Two electrons in a lattice of three wells, in one dimension

Two electrons (ħ = m = 1) move in the continuum between hard walls at x = ±6, in the potential v(x) = −0.25 cos(πx/2). They have the softened Coulomb repulsion w(r) = 2/√(r² + 0.0625). E is the lowest singlet, and E′ the lowest triplet.

Bounds, including those on w, one-electron levels and Onsager's cost, are rounded outwards (lower ones down, upper ones up). Tabulated gaps come from the printed numbers.

The lowest one-electron levels are:
orbital | free wavenumber | energy to first order in v | certified at least
1 | (1/12)π | 0.034 + 0 | 0.006
2 | (1/6)π | 0.137 + 0 | 0.094
3 | (1/4)π | 0.308 − 0.125 | 0.177
4 | (1/3)π | 0.548 + 0 | 0.577
5 | (5/12)π | 0.857 + 0 | 0.870
Dropping w gives E ≥ 2 × 0.006 = 0.012, and w ≥ w(12) ≥ 0.166 raises that to 0.178.

Onsager: w is positive definite, so the two electrons with countercharges 0.1 and 0.1 at −3.75 and 3.75 have energy ≥ 0, self-terms included. In place of their repulsion, v gains 0.1w(|x + 3.75|) + 0.1w(|x − 3.75|), at a cost of ½(2 + 0.1² + 0.1²)w(0) + 0.01w(7.5) ≤ 8.083. The new levels give E ≥ 2 × 0.158 − 8.083 = −7.767, worse than dropping w.

A preliminary trial state gives E ≤ 0.47. Bazley's inequality w ≥ P[P(w + c)⁻¹P]⁻¹P − c holds for any projection P and shift c > 0. If P keeps the orbital products with energy under the cutoff 0.47 + c, all others stay at or above 0.47, and a finite matrix gives the bound. For the orbitals (1,1) alone, ⟨w⟩ ≈ 1.711 would become 1/0.5865 − 0.7 ≈ 1.005 at c = 0.7. The cutoff 1.17 keeps 13 singlets and gives 0.460. The final trial state's main configurations in the first eight orbitals have these uncertified weights.
orbitals | energy | in that matrix's lowest state | in the final trial state
(2,2) | 2 × 0.094 = 0.188 | 0.4540 | 0.4540
(1,3) | 0.006 + 0.177 = 0.183 | 0.2821 | 0.2822
(1,1) | 2 × 0.006 = 0.012 | 0.2129 | 0.2128
(3,3) | 2 × 0.177 = 0.354 | 0.0471 | 0.0470
(2,4) | 0.094 + 0.577 = 0.671 | 0.0024 | 0.0024
(1,5) | 0.006 + 0.870 = 0.876 | 0.0015 | 0.0015
all others | – | under 0.0005 | 0.0001

Rayleigh–Ritz gives upper bounds, and gaps are relative to w's effect, 0.448.
c | cutoff | states | lower | upper | gap | time
0.7 | 1.17 | 13 | 0.46020 | 0.46043 | 0.051% | 40 ms
3 | 3.47 | 39 | 0.4602373 | 0.4602392 | 0.00042% | 40 ms
10 | 10.47 | 117 | 0.4602377 | 0.4602386 | 0.00020% | 60 ms
At the fixed cutoff 3.47, c = 0.15 gives 0.4602349, c = 1.5 gives 0.4602367, c = 3 gives 0.4602373 and c = 3.3 gives only the omitted states' 3.47 − 3.3 = 0.17. Altogether 0.4602377 ≤ E ≤ 0.4602386. Even without w, the enclosures of the orbital energies would leave a gap of 3.2×10⁻⁷.

The same method encloses the other state.
state | bound without w | main orbitals and weight | lower | upper | minus E
lowest triplet | 0.100 | (1,2), 67% | 0.4602668 | 0.4602738 | [0.0000282, 0.0000361]

Other repulsions give:
w | E | E′ − E (≥ 0 by Lieb–Mattis)
0.2/√(r² + 0.0625) | [0.12542, 0.12544] | [0.02283, 0.02286]
0.5/√(r² + 0.0625) | [0.20633, 0.20634] | [0.00472, 0.00474]
1/√(r² + 0.0625) | [0.30146, 0.30147] | [0.00063, 0.00065]
3/√(r² + 0.0625) | [0.60566, 0.60567] | [0, 0.00001]